Certifying the spin gap of a seven-site cluster with 11 bonds in the Hubbard model

The seven sites have one orbital each, and the 11 bonds are 1–2–3–4–5–6, 1–4, 1–5, 1–6, 2–4, 2–5 and 3–7. The Hamiltonian is H = −t Σ hᵢⱼ + U Σ nᵢ↑nᵢ↓, where hᵢⱼ = Σσ (c†ᵢσ cⱼσ + h.c.) hops along a bond. Here t = 1 and U = 3, so energies are in units of t.

For five electrons in this finite lattice model, E(S) is the lowest energy with total spin S. Which spin lies lowest, and by how much?

Bounds are rounded outwards (lower ones down, upper ones up). Gaps and percentages come from the rounded numbers.

The one-electron levels are −3.5821, −1.3135, −0.2026, 1 (three times) and 2.0982, so five free electrons leave an open shell, with one in the orbital at −0.2026. Site by site, the frontier orbital is (0.06, −0.32, 0.13, −0.32, 0.06, 0.58, 0.66) at −0.2026.

S | multiplets | free electrons | E(S) ≤ (numerical eigenvector)
1/2 | 490 | −9.99 | −8.119
3/2 | 224 | −7.68 | −6.713
5/2 | 21 | −3.10 | −3.098

The trial states suggest Δ = E(3/2) − E(1/2) ≈ 1.406, but a positive lower bound on Δ needs a lower bound on E(3/2) above −8.119. We minimize ⟨H⟩ over moments for which ⟨A†B⟩ is a positive semidefinite matrix, and verify the dual solution in interval arithmetic. The sector enters as ⟨A†Z⟩ = 0 for Z = Σnᵢ − 5 and the total Sᶻ − S and S⁺, which annihilate a multiplet's top state. Operators that lead to an impossible sector are set to annihilate the state. Moments are averaged over the four permutations of the sites that preserve H. Rung 0 draws A and B from 1, cᵢσ, nᵢ, nᵢ↑nᵢ↓, cᵢ↑cᵢ↓ and the spins Sᵢ, and each later rung adds a family, all together with adjoints, spin-rotated images and i ↔ j.

rung | added | moments | seconds | E(1/2) ≥ | E(3/2) ≥ | Δ ≥ | Δ ≤
0 | – | 165 and 165 | 0.1 | −9.994 | −7.681 | 0.438 | 3.281
1 | nᵢ↓cᵢ↑ on the 7 sites | 233 and 233 | 0.2 | −8.404 | −6.918 | 1.201 | 1.691
2 | Sᶻᵢcⱼ↑ + S⁻ᵢcⱼ↓ on the 11 bonds | 524 and 524 | 0.9 | −8.205 | −6.763 | 1.356 | 1.492
3 | Sᶻᵢcₖ↑ + S⁻ᵢcₖ↓ on the 6 pairs i, k two bonds apart | 813 and 813 | 1.7 | −8.176 | −6.752 | 1.367 | 1.463
4 | nᵢcⱼ↑ on the 11 bonds | 1272 and 1272 | 4.8 | −8.148 | −6.718 | 1.401 | 1.435
5 | c†c and cc on all 21 pairs (the D, Q and G conditions) | 1669 and 1669 | 12 | −8.133 | −6.714 | 1.405 | 1.420

Rung 0 is the first to prove Δ > 0, and the last bracket is 1.1% as wide as the expected gap. For the other spins, a certified diagonalization gives E(5/2) ≥ −3.099. So the ground state is a doublet, and these bounds put every other spin at least 1.405 higher. Here the sectors are small enough for verified Cholesky factorizations of H − E. With the numerical eigenvectors they give −8.1200 ≤ E(1/2) ≤ −8.1199 and −6.7133 ≤ E(3/2) ≤ −6.7132, so 1.4066 ≤ Δ ≤ 1.4068. The differences of each rung's two lower bounds, 1.486, 1.442, 1.424, 1.430 and 1.419 from rung 1 on, are only estimates. At rung 5, a rotation-invariant mixture with only ⟨S²⟩ ≥ 15/4 has 744 moments and gives E(3/2) ≥ −6.804, a loss of 0.090. Keeping Sᶻ = 3/2 but dropping the condition on S⁺ gives −6.714, with no loss at these digits.

Some uncertified moments at rung 5, beside the symmetry-averaged trial states', are:

moment | S = 1/2, optimum | S = 1/2, trial | S = 3/2, optimum | S = 3/2, trial
⟨Sᶻ₁⟩ | −0.015 | −0.015 | 0.059 | 0.059
⟨Sᶻ₂⟩ | 0.040 | 0.040 | 0.047 | 0.047
⟨Sᶻ₃⟩ | −0.044 | −0.046 | 0.380 | 0.380
⟨Sᶻ₆⟩ | 0.173 | 0.172 | 0.424 | 0.424
⟨Sᶻ₇⟩ | 0.321 | 0.324 | 0.483 | 0.483
⟨h₁₂⟩ | 0.580 | 0.578 | 0.769 | 0.769
⟨h₁₅⟩ | 1.167 | 1.171 | 1.097 | 1.097
⟨h₁₆⟩ | 0.965 | 0.969 | 0.440 | 0.440
⟨h₂₃⟩ | 0.881 | 0.882 | 0.561 | 0.561
⟨h₂₄⟩ | 1.175 | 1.179 | 1.083 | 1.083
⟨h₃₇⟩ | 1.061 | 1.060 | 0.173 | 0.173
electrons per orbital at −3.5821 | 1.957 | 1.956 | 1.950 | 1.950
electrons per orbital at −1.3135 | 1.850 | 1.855 | 1.000 | 1.000
electrons per orbital at −0.2026 | 0.996 | 0.996 | 1.000 | 1.000
electrons per orbital at 1.0000 | 0.057 | 0.055 | 0.344 | 0.344
electrons per orbital at 2.0982 | 0.028 | 0.027 | 0.019 | 0.019

For other values of U the first rungs give these lower bounds on Δ.

U | E(1/2) ≤ | E(3/2) ≤ | difference | rung 1 | rung 2 | rung 3 | rung 4 | rung 5
−8 | −21.190 | −14.032 | 7.158 | 6.467 | 6.705 | 6.769 | 6.971 | 7.146
−2 | −12.035 | −8.968 | 3.067 | 2.931 | 2.973 | 2.990 | 3.048 | 3.066
1 | −9.224 | −7.294 | 1.930 | 1.892 | 1.916 | 1.919 | 1.929 | 1.929
2 | −8.608 | −6.975 | 1.633 | 1.515 | 1.600 | 1.607 | 1.630 | 1.632
4 | −7.730 | −6.495 | 1.235 | 0.947 | 1.170 | 1.183 | 1.228 | 1.234
8 | −6.771 | −5.921 | 0.850 | 0.343 | 0.740 | 0.762 | 0.840 | 0.849
16 | −5.992 | −5.407 | 0.585 | −0.066 | 0.432 | 0.466 | 0.574 | 0.584